Order of two Bloch levels at X in a simple cubic lattice with space group Pm3̄m

A particle in the infinite continuum has H = −∇² + V, with

V = 0.2 C₁ − 0.4 C₂
C₁ = cos x + cos y + cos z
C₂ = cos x cos y cos z

Lengths are in units of a/2π and energies of (2πħ/a)²/2m, for a cube of side a. Reciprocal vectors G = (h, j, l) have integer entries, and |G|² = h² + j² + l².

At Bloch vector k = (1/2, 0, 0), sector A is even under (x, y, z) → (−x, y, z), (x, −y, z) and (x, z, y). Sector B is even under (x, −y, z) and (x, z, y), and odd under (−x, y, z). Bound their lowest levels, E_A and E_B, and Δ = E_B − E_A.

Bounds are rounded outwards (lower ones down, upper ones up). Percentages, and bounds on Δ for this V, come from the printed numbers.

Term by term V ≥ −(0.2×3 + 0.4×1) = −1, and subdividing the cell proves V ≥ v = −0.601.

Sector A has symmetrized waves of kinetic energy 0.25, 1.25, 2.25, …, of which nine are needed.

function | kinetic energy t | mean square
f₁ = cos(x/2) | 0.25 | 1/2
f₂ = cos(x/2) cos y + cos(x/2) cos z | 1.25 | 1/2
f₃ = cos(3x/2) | 2.25 | 1/2
f₄ = cos(x/2) cos y cos z | 2.25 | 1/8
f₅ = cos(3x/2) cos y + cos(3x/2) cos z | 3.25 | 1/2
f₆ = cos(3x/2) cos y cos z | 4.25 | 1/8
f₇ = cos(x/2) cos 2y + cos(x/2) cos 2z | 4.25 | 1/2
f₈ = cos(x/2) cos 2y cos z + cos(x/2) cos y cos 2z | 5.25 | 1/4
f₉ = cos(3x/2) cos 2y cos z + cos(3x/2) cos y cos 2z | 7.25 | 1/4

C₁f₁ = (1/2) f₁ + f₂ + (1/2) f₃
C₂f₁ = (1/2) f₄ + (1/2) f₆
Vf₁ = 0.1 f₁ + 0.2 f₂ + 0.1 f₃ − 0.2 f₄ − 0.2 f₆
C₁f₂ = f₁ + (1/2) f₂ + 2 f₄ + (1/2) f₅ + (1/2) f₇
C₂f₂ = (1/4) f₂ + (1/4) f₅ + (1/4) f₈ + (1/4) f₉
Vf₂ = 0.2 f₁ + 0.4 f₄ + 0.1 f₇ − 0.1 f₈ − 0.1 f₉

So f₁ has energy θ = 0.25 + 0.1 = 0.35, and squared couplings (after normalization) w₂ = 0.2² = 0.04, w₃ = 0.1² = 0.01, w₄ = 0.2²/4 = 0.01 and w₆ = 0.2²/4 = 0.01. Orthogonal to f₁ and f₂, H ≥ t + v ≥ 2.25 − 0.601 = 1.649. So E = 0.282 is a lower bound if the Schur complement of H − E on f₁ and f₂ is nonnegative. Each other function lowers that by at most the product of its couplings over t + v − E, which leaves 1/2 × [[a, b], [b, c]], with
a = 0.068 − 0.02/1.367 − 0.01/3.367 ≥ 0.0503
c = 0.968 − 0.04/1.367 − 0.01/3.367 − 0.005/4.367 − 0.005/6.367 ≥ 0.9338
|b| = |0.2 + 0.02/1.367| ≤ 0.2147
As a > 0 and ac ≥ b², E_A ≥ 0.282. From above, f₁ + u f₂ has energy (0.35 + 0.4 u + 1.25 u²)/(1 + u²), and u = −0.21 gives E_A ≤ 0.308.

Sector B starts at t = 0.25, 1.25, 2.25, …, of which nine are needed.

function | t | mean square
g₁ = sin(x/2) | 0.25 | 1/2
g₂ = sin(x/2) cos y + sin(x/2) cos z | 1.25 | 1/2
g₃ = sin(3x/2) | 2.25 | 1/2
g₄ = sin(x/2) cos y cos z | 2.25 | 1/8
g₅ = sin(3x/2) cos y + sin(3x/2) cos z | 3.25 | 1/2
g₆ = sin(3x/2) cos y cos z | 4.25 | 1/8
g₇ = sin(x/2) cos 2y + sin(x/2) cos 2z | 4.25 | 1/2
g₈ = sin(x/2) cos 2y cos z + sin(x/2) cos y cos 2z | 5.25 | 1/4
g₉ = sin(3x/2) cos 2y cos z + sin(3x/2) cos y cos 2z | 7.25 | 1/4

C₁g₁ = −(1/2) g₁ + g₂ + (1/2) g₃
C₂g₁ = −(1/2) g₄ + (1/2) g₆
Vg₁ = −0.1 g₁ + 0.2 g₂ + 0.1 g₃ + 0.2 g₄ − 0.2 g₆
C₁g₂ = g₁ − (1/2) g₂ + 2 g₄ + (1/2) g₅ + (1/2) g₇
C₂g₂ = −(1/4) g₂ + (1/4) g₅ − (1/4) g₈ + (1/4) g₉
Vg₂ = 0.2 g₁ + 0.4 g₄ + 0.1 g₇ + 0.1 g₈ − 0.1 g₉

Here θ = 0.25 − 0.1 = 0.15, and w₂ = 0.2² = 0.04, w₃ = 0.1² = 0.01, w₄ = 0.2²/4 = 0.01 and w₆ = 0.2²/4 = 0.01. Keeping g₁ and g₂, with E = 0.1028 below 2.25 − 0.601:
a = 0.0472 − 0.02/1.5462 − 0.01/3.5462 ≥ 0.03144
c = 1.1472 − 0.04/1.5462 − 0.01/3.5462 − 0.005/4.5462 − 0.005/6.5462 ≥ 1.11664
|b| = |0.2 − 0.02/1.5462| ≤ 0.18707
As a > 0 and ac ≥ b², E_B ≥ 0.1028. From above, g₁ + u g₂ has energy (0.15 + 0.4 u + 1.25 u²)/(1 + u²), and u = −0.18 gives E_B ≤ 0.1148.

So far −0.2052 ≤ Δ ≤ −0.1672, which already puts B lower. Now let P project on a sector's n functions of least kinetic energy, listed above or not. Ritz's upper bound ignores the rest. Schur's lower bound keeps the couplings to them, but lowers V to −0.601 among them. Aronszajn's lowers W = V + 0.601 ≥ 0 to WP(PWP)⁻¹PW, and also bounds the second level, which Temple's inequality needs.

sector | n | Ritz (upper) | Schur | Aronszajn | Temple | (upper − best lower)/splitting | time
A | 1 | 0.35 | 0.23 | 0.24 | 0.18 | 59% | 3 ms
A | 4 | 0.2938 | 0.2908 | 0.2908 | 0.2832 | 1.6% | 3 ms
A | 10 | 0.291295 | 0.291227 | 0.291228 | 0.290840 | 0.036% | 3 ms
A | 22 | 0.29123330 | 0.29123316 | 0.29123316 | 0.29123148 | 7.5×10⁻⁵% | 5 ms
B | 1 | 0.150 | 0.065 | 0.076 | 0.038 | 40% | 4 ms
B | 4 | 0.1079 | 0.1047 | 0.1047 | 0.0977 | 1.7% | 3 ms
B | 10 | 0.105185 | 0.105139 | 0.105140 | 0.104911 | 0.024% | 3 ms
B | 22 | 0.10514316 | 0.10514302 | 0.10514302 | 0.10514154 | 7.5×10⁻⁵% | 4 ms

Hence −0.18609028 ≤ Δ ≤ −0.18609000, and B is lower. Among all the levels at this k (uncertified), E_A is band 2 and E_B is band 1.

First-order perturbation theory gives Δ = −0.2. Second order gives 0.35 − 0.04/1 − 0.02/2 − 0.01/4 ≈ 0.2975 for A, which is provably too high, by about 3.4% of |Δ|. For B it gives 0.15 − 0.04/1 − 0.02/2 − 0.01/4 ≈ 0.0975, which is provably too low, by about 4.1% of |Δ|.

With λV in place of V, second order predicts Δ ≈ −0.2 λ.

λ | predicted | certified Δ
−1 | 0.200 | [0.186, 0.187]
0.25 | −0.0500 | [−0.0498, −0.0497]
0.5 | −0.100 | [−0.0982, −0.0981]
1 | −0.200 | [−0.187, −0.186]
2 | −0.400 | [−0.311, −0.310]
4 | −0.800 | [−0.398, −0.397]